Gap of an XYZ ferromagnet at its factorizing field on the stack of honeycomb layers

Spins ½ sit on the stack of honeycomb layers (each site has 3 in-plane bonds and 2 interlayer bonds). H sums a term h over the bonds: P + 2Q on in-plane bonds and 2P + 4Q on interlayer bonds, where P projects on |↑↑⟩ − 2|↓↓⟩ and Q on the singlet. Bound the least nonzero level Δ in the limit of large tori.

All bounds are rounded outwards (lower ones down, upper ones up). The percentage width comes from the printed bounds.

In Pauli matrices, h = 3/4 − (7/10)XX′ − (3/10)YY′ − (1/4)ZZ′ − (3/20)(Z + Z′) on in-plane bonds and h = 3/2 − (7/5)XX′ − (3/5)YY′ − (1/2)ZZ′ − (3/10)(Z + Z′) on interlayer bonds. The two uniform products of |↑⟩ ± (√2/2)|↓⟩ have zero energy, and overlap by 1/3 per site.

Upper bounds. Call one ground state's spin 0 and the orthogonal spin 1. Then h on in-plane bonds gives 01 the energy 7/5 and 11 the energy 1/5, with amplitude −3/5 for 01 ↔ 10 and −√2/5 for 01 ↔ 11; h on interlayer bonds gives 01 the energy 14/5 and 11 the energy 2/5, with amplitude −6/5 for 01 ↔ 10 and −2√2/5 for 01 ↔ 11. Waves of a few flips become orthogonal to both ground states on large tori. One flip spread evenly over all sites costs 3 × 4/5 + 2 × 8/5 = 28/5. The normalized uniform waves of one flip, two on in-plane bonds and two on interlayer bonds have the matrix [[28/5,−2√3/5,−4√2/5], [−2√3/5,17,0], [−4√2/5,0,72/5]], whose lowest level gives Δ ≤ 5.42. Bloch waves of all configurations within 1, 2 moves of one flip (7, 41 per cell, 0.04 s) give 5.42, 5.39, and 97.2% of the best one's weight is on single flips. Allowing up to 4 moves gains nothing in the first 3 digits.

Lower bounds come from H² ≥ γH. In H², products of disjoint bonds are ≥ 0, and adjacent ones obey {h,h′} ≥ −c(h + h′), with c set by the worse parity sector of three spins:
in-plane then in-plane, on ↓↑↑, ↑↓↑, ↑↑↓, ↓↓↓: h + h′ = [[6,−5,0,−2], [−5,10,−5,0], [0,−5,6,−2], [−2,0,−2,8]]/5, {h,h′} = [[10,−30,29,−18], [−30,50,−30,20], [29,−30,10,−18], [−18,20,−18,32]]/25, c = 19/30
in-plane then interlayer, on ↓↑↑, ↑↓↑, ↑↑↓, ↓↓↓: h + h′ = [[7,−5,0,−4], [−5,15,−10,0], [0,−10,11,−2], [−4,0,−2,12]]/5, {h,h′} = [[20,−60,58,−36], [−60,100,−60,40], [58,−60,20,−36], [−36,40,−36,64]]/25, c = 0.8991 ≤ 0.9
interlayer then interlayer, on ↓↑↑, ↑↓↑, ↑↑↓, ↓↓↓: h + h′ = [[12,−10,0,−4], [−10,20,−10,0], [0,−10,12,−4], [−4,0,−4,16]]/5, {h,h′} = [[40,−120,116,−72], [−120,200,−120,80], [116,−120,40,−72], [−72,80,−72,128]]/25, c = 19/15
Also h ≤ h² ≤ 2h on in-plane bonds and 2h ≤ h² ≤ 4h on interlayer bonds. So the weakest bonds, the interlayer ones, are left with γ = 2 − 6 × 0.9 − 2 × 19/15 ≈ −5.9, which proves nothing.

Knabe's argument squares the star of bonds at each site, which counts each adjacent pair once and each h² twice. The star of 5 has gap ≥ 1.146. Then the weakest bonds, the interlayer ones, are left with γ = 1.146 + 1.146 − 4 ≈ −1.7, which proves nothing.
The squares of bonds have gap ≥ 1.687 (a root of 25x⁴ − 525x³ + 3664x² − 10056x + 8856). Square each instead, correct the count of h², and pay c for the adjacent pairs left over. Then the weakest bonds, the interlayer ones, are left with γ = 3 × 1.687 − 8 − 2 × 19/15 ≈ −5.5, which proves nothing.

A semidefinite program instead splits H² − γH, sharing out its nearby products and each P and Q among clusters so that every cluster's operator is ≥ 0:
clusters added | shapes so far | unknown weights | Δ ≥ | seconds
three connected sites | 3 | 8 | fails (≈ −4.3) | 0.02
a site with its neighbours and all their mutual bonds | 4 | 15 | 0.785 | 0.07
loops of 4 and 6 sites | 6 | 27 | 2.00 | 0.1
all connected sets of 4 | 16 | 90 | 2.09 | 0.2
all connected sets of 5 | 46 | 449 | 2.91 | 1
two loops with a common bond, up to 7 sites | 48 | 477 | 3.89 | 2
Without the products of disjoint bonds, the last row would give 0.807.

So 3.89 ≤ Δ ≤ 5.39, a width of 28% of the upper bound.